Electrons at fillings 1/7, 1/3 and 1/2 of the n = 3 Landau level, with Rytova–Keldysh screening

Spin-polarized electrons on the infinite plane are confined to the n = 3 Landau level, with ν particles per flux quantum. Lengths are in magnetic lengths ℓ, and energies in e²/ℓ. The sheet is polarizable, with screening length 3. The pair potential is v(r) = ∫₀^∞ exp(−z) dz/√(r² + 9z²), with transform v̂(k) = 2π/(k(1 + 3k)). The level's form factor is F = 1 − (3/2)x + (3/8)x² − (1/48)x³, with x = k². We bound ε, the least interaction energy per particle less the uniform mean field, in this projected model.

Bounds are rounded outwards: lower ones and their terms down, and upper ones (the trial states' energies) up. Gaps and percentages come from the printed numbers.

The guiding centres Rⱼ have a structure factor s = ⟨|Σⱼ exp(ik·Rⱼ)|²⟩/N ≥ 0, averaged over angles and without the mean density's peak. Write x = k² and [f] = ∫s f exp(−x/2) dx. A particle has on average aₘ = 2ν − 2(−1)ᵐ + [Lₘ] ≥ 0 partners of relative angular momentum m, with Laguerre's Lₘ(x). The statistics make aₘ = 0 for even m. With U = (1 − (3/2)x + (3/8)x² − (1/48)x³)² v̂/(4π), ε = ε₀ + [U]/2, where ε₀ = −½∫U exp(−x/2) dx = −0.14979, rounded down. Since s ≥ 0, any W ≤ U has [W] ≤ [U]. A certificate is a W whose moment the constraints bound from below. Interval arithmetic proves each inequality for all x > 0.

Those are the pair constraints. For three-fermion operators O, ⟨O†O + OO†⟩ ≥ 0 gives matrix conditions on the same unknowns. T2 is for a pair with odd m and a hole with angular momentum j about it, up to some m + j. Its diagonal is aₘ/4 + [ψ] ≥ 1, where ψ = 2(i!/(i + l)!) xˡ Lᵢ⁽ˡ⁾(x)² exp(−x/2), i = min(m, j) and l = |m − j|. T1 is for three particles, up to some total angular momentum, and starts with 3a₁ + a₃ ≥ 16 − 16/(3ν).

ν = 1/7.
W = 0.0093L₀ + 0.0026L₂ + 0.0018L₃ + 0.0041L₄ + 0.0038L₅ + 0.0053L₆ + 0.002L₇ = 0.0289 − 0.0918x + 0.1921x²/2 − 0.2322x³/6 + 0.1726x⁴/24 − 0.0776x⁵/120 + 0.0193x⁶/720 − 0.002x⁷/5040 ≤ U

x | 0.5 | 0.8 | 2 | 3.9 | 7 | 9.6 | 15
U | 0.02636 | 0.00013 | 0.02997 | 0.00534 | 0.06323 | 0.1167 | 0.5659
W | 0.00260 | −0.00014 | 0.01594 | 0.00533 | 0.04416 | 0.1154 | 0.1970

So [W] = 0.0274 − 0.0578ν + 0.0018a₃ + 0.0038a₅ + 0.002a₇, and ε ≥ −0.14979 + 0.00957 = −0.14022.

ν = 1/3.
W = 0.0041L₀ + 0.0028L₂ + 0.0016L₄ + 0.001L₅ + 0.0034L₆ + 0.0009L₇ = 0.0138 − 0.0437x + 0.0923x²/2 − 0.1159x³/6 + 0.0891x⁴/24 − 0.0403x⁵/120 + 0.0097x⁶/720 − 0.0009x⁷/5040 ≤ U

x | 0.5 | 0.8 | 2 | 4.9 | 7 | 10.9 | 15
U | 0.02636 | 0.00013 | 0.02997 | 0.00121 | 0.06323 | 0.06869 | 0.5659
W | 0.00129 | −0.00010 | 0.00596 | 0.00104 | 0.05093 | 0.06766 | 0.4166

So [W] = 0.02 − 0.0276ν + 0.001a₅ + 0.0009a₇, and ε ≥ −0.14979 + 0.00540 = −0.14439.

ν = 1/2. Use T2 for m = 5 and j = 1, with ψ = (1/60)x⁴(5 − x)² exp(−x/2). The optimum with pair constraints alone violates it, with a₅/4 + [ψ] = 0.382.
W = 0.00292L₀ + 0.00212L₂ + 0.00114L₄ + 0.0003375L₅ + 0.00295L₆ + 0.00067L₇ + 0.00135ψ = 0.0101375 − 0.0328775x + 0.070655x²/2 − 0.090385x³/6 + 0.0705275x⁴/24 − 0.0321075x⁵/120 + 0.00764x⁶/720 − 0.00067x⁷/5040 + 0.00135ψ ≤ U

x | 0.5 | 0.8 | 2 | 4.8 | 7 | 11.3 | 15
U | 0.02636 | 0.00013 | 0.02997 | 0.00056 | 0.06323 | 0.04709 | 0.5659
W | 0.00085 | −0.00004 | 0.00549 | 0.00051 | 0.04823 | 0.04630 | 0.4295

So [W] = 0.017595 − 0.020275ν + 0.00067a₇ + 0.00135(a₅/4 + [ψ] − 1), and ε ≥ −0.14979 + 0.00372 = −0.14607.

Upper bounds come from Hartree–Fock states. Uniform occupation gives νε₀, and each density wave adds its direct energy less its exchange.

State | ν = 1/7 | ν = 1/3 | ν = 1/2
uniform occupation | −0.0213 | −0.0499 | −0.0748
stripes | −0.1171 (period 7.5) | −0.1321 (period 7.1) | −0.1377 (period 7.2)
triangular Wigner crystal | −0.1296 | −0.1284 | −0.1351
triangular crystal of 2-particle bubbles | −0.1231 | −0.1323 | −0.1330
triangular crystal of 3-particle bubbles | −0.0991 | −0.1361 | −0.1359
triangular crystal of 4-particle bubbles | – | −0.1333 | −0.1379
triangular crystal of 5-particle bubbles | – | −0.1255 | −0.1374

Optimized lower bounds follow, first from the pair constraints up to a given m, and last with one group of them left out.

Constraints | ν = 1/7 | ν = 1/3 | ν = 1/2 | Time
s ≥ 0 alone | −0.1498 | −0.1498 | −0.1498 | –
m ≤ 1 | −0.1498 | −0.1498 | −0.1498 | 0.03 s
m ≤ 3 | −0.1498 | −0.1498 | −0.1498 | 0.04 s
m ≤ 5 | −0.1498 | −0.1498 | −0.1498 | 0.04 s
m ≤ 7 | −0.1402 | −0.1443 | −0.1465 | 0.05 s
m ≤ 11 | −0.1365 | −0.1440 | −0.1464 | 0.1 s
m ≤ 15 | −0.1364 | −0.1439 | −0.1464 | 0.2 s
m ≤ 19 | −0.1364 | −0.1439 | −0.1464 | 0.2 s
pairs and T1 to 15 | −0.1364 | −0.1439 | −0.1444 | 0.3 s
pairs and T2 to 4 | −0.1364 | −0.1438 | −0.1464 | 0.2 s
pairs and T2 to 10 | −0.1364 | −0.1423 | −0.1443 | 0.3 s
pairs and T1 to 15 and T2 to 16 | −0.1363 | −0.1419 | −0.1438 | 1.1 s
m ≤ 19 without the statistics' zeros | −0.1365 | −0.1440 | −0.1464 | –
m ≤ 19 without aₘ ≥ 0 | −0.1440 | −0.1453 | −0.1464 | –

With gaps relative to the best trial state's gain over uniform occupation:
At ν = 1/7, −0.1363 ≤ ε ≤ −0.1296 (6.2%); T1 and T2 close 1.5% of the gap that pairs leave.
At ν = 1/3, −0.1419 ≤ ε ≤ −0.1361 (6.7%); T1 and T2 close 26% of the gap that pairs leave.
At ν = 1/2, −0.1438 ≤ ε ≤ −0.1379 (9.4%); T1 and T2 close 31% of the gap that pairs leave.

The first amplitudes at the relaxations' optima are uncertified, and 0 means under 0.0005.

m | 1 | 3 | 5 | 7
pseudopotential Vₘ | 0.232 | 0.208 | 0.189 | 0.170
ν = 1/7: aₘ with pair constraints | 0.12 | 0 | 0 | 0
with T1 and T2 | 0.13 | 0 | 0 | 0
in the best trial state | 0.0005 | 0.01 | 0.10 | 0.39
ν = 1/3: aₘ with pair constraints | 2.00 | 0.04 | 0 | 0
with T1 and T2 | 1.58 | 0.55 | 0.20 | 0.11
in the best trial state | 1.51 | 0.60 | 0.45 | 0.94
ν = 1/2: aₘ with pair constraints | 1.71 | 2.78 | 0.13 | 0
with T1 and T2 | 2.11 | 1.49 | 1.21 | 1.19
in the best trial state | 1.92 | 1.53 | 1.59 | 1.75